Temple and Schur bounds for Cu₄Ni₂ as a singly bridged pair of triangles

Sites 1, 3, 4, 5 are Cu²⁺ (s = 1/2); sites 2, 6 are Ni²⁺ (s = 1). H = Σ J Sᵢ·Sⱼ over 7 bonds (model values, cm⁻¹):
J = 60 on 1–2, 5–6
J = 30 on 3–4
J = 20 on 1–3, 2–3, 4–5, 4–6
Bound E(S), the lowest energy of total spin S, and find the ground state's spin.

Bounds are rounded outwards (lower ones down, upper ones up), and the terms of Schur's sum are rounded up. Errors and differences come from the printed numbers.

With S(…) summing spins, H is H₀ = 60 S₁·S₂ + 20 S(1,2)·S₃ + 60 S₅·S₆ + 20 S₄·S(5,6) plus V = 30 S₃·S₄. If S(1,2), S(1,2,3), S(5,6) and S(4,5,6) have spins a, b, c and d, H₀ has Kambe's levels ε = 20 a(a+1) + 10 b(b+1) + 20 c(c+1) + 10 d(d+1) − 180. Also 30 S₃·S₄ ≥ −30×(1/2)×(1/2 + 1) = −22.5.

By Weyl, a sector's nth level is at least its nth ε − 22.5; ρ is this bound for n = 2. Its first Kambe state has ⟨H⟩ = η ≥ E, where each bond of V adds J × projection factors × the dot product of the groups it joins. V's squared elements w to other states follow from 6j symbols, and only nonzero ones are listed. Temple gives E ≥ η − Σw/(ρ − η) if η < ρ. The Schur complement gives E ≥ L if L < ρ and Σ w/(ε − 22.5 − L) ≤ η − L.

S = 0, 6 multiplets: (a, b, c, d) = (1/2, 0, 1/2, 0) at ε = −150, (1/2, 1, 1/2, 1) at −110, (1/2, 1, 3/2, 1) at −50, (3/2, 1, 1/2, 1) at −50, …
  η = −150 + 0 = −150, and ρ = −132.5.
  To (1/2, 1, 1/2, 1) at −110: w = 30²×3/16 = 168.75
  Temple: E ≥ −150 − 168.75/17.5 ≥ −159.65.
  Schur: L = −156.92 works, as 168.75/24.42 ≤ 6.911 ≤ 6.92.

S = 1, 13 multiplets: (a, b, c, d) = (1/2, 0, 1/2, 1) at ε = −130, (1/2, 1, 1/2, 0) at −130, (1/2, 1, 1/2, 1) at −110, (1/2, 0, 3/2, 1) at −70, …
  η = −130 + 0 = −130. The lowest ε is degenerate, so Weyl's E ≥ −152.5 stands.

S = 2, 11 multiplets: (a, b, c, d) = (1/2, 1, 1/2, 1) at ε = −110, (1/2, 1, 3/2, 1) at −50, (3/2, 1, 1/2, 1) at −50, (1/2, 0, 3/2, 2) at −30, …
  η = −110 + 30×(1/2)×(1/2) = −102.5, and ρ = −72.5.
  Every w vanishes, so E = η.

Diagonalization certifies −155.5278 ≤ E(0) ≤ −155.5277. Errors from that upper end, relative to η − E ≈ −150 + 155.5277 = 5.5277, with Schur and Ritz keeping the lowest Kambe states exactly:
  Weyl: ≥ −172.5 (307%)
  Temple: ≥ −159.65 (75%)
  1 state: ≥ −156.92 (25%), ≤ −150 (100%)
  2 states: ≥ −155.5278 (<0.01%), ≤ −155.5277 (<0.01%)
Second-order perturbation theory, −150 − 168.75/40 ≈ −154.22, is too high by 24% of η − E.

For other spins Weyl gives E(3) ≥ −32.5 from (1/2, 1, 3/2, 2), E(4) ≥ 67.5 from (3/2, 2, 3/2, 2). So S = 0 is lowest, by between −152.5 + 155.5277 = 3.0277 and −130 + 155.5278 = 25.5278 cm⁻¹.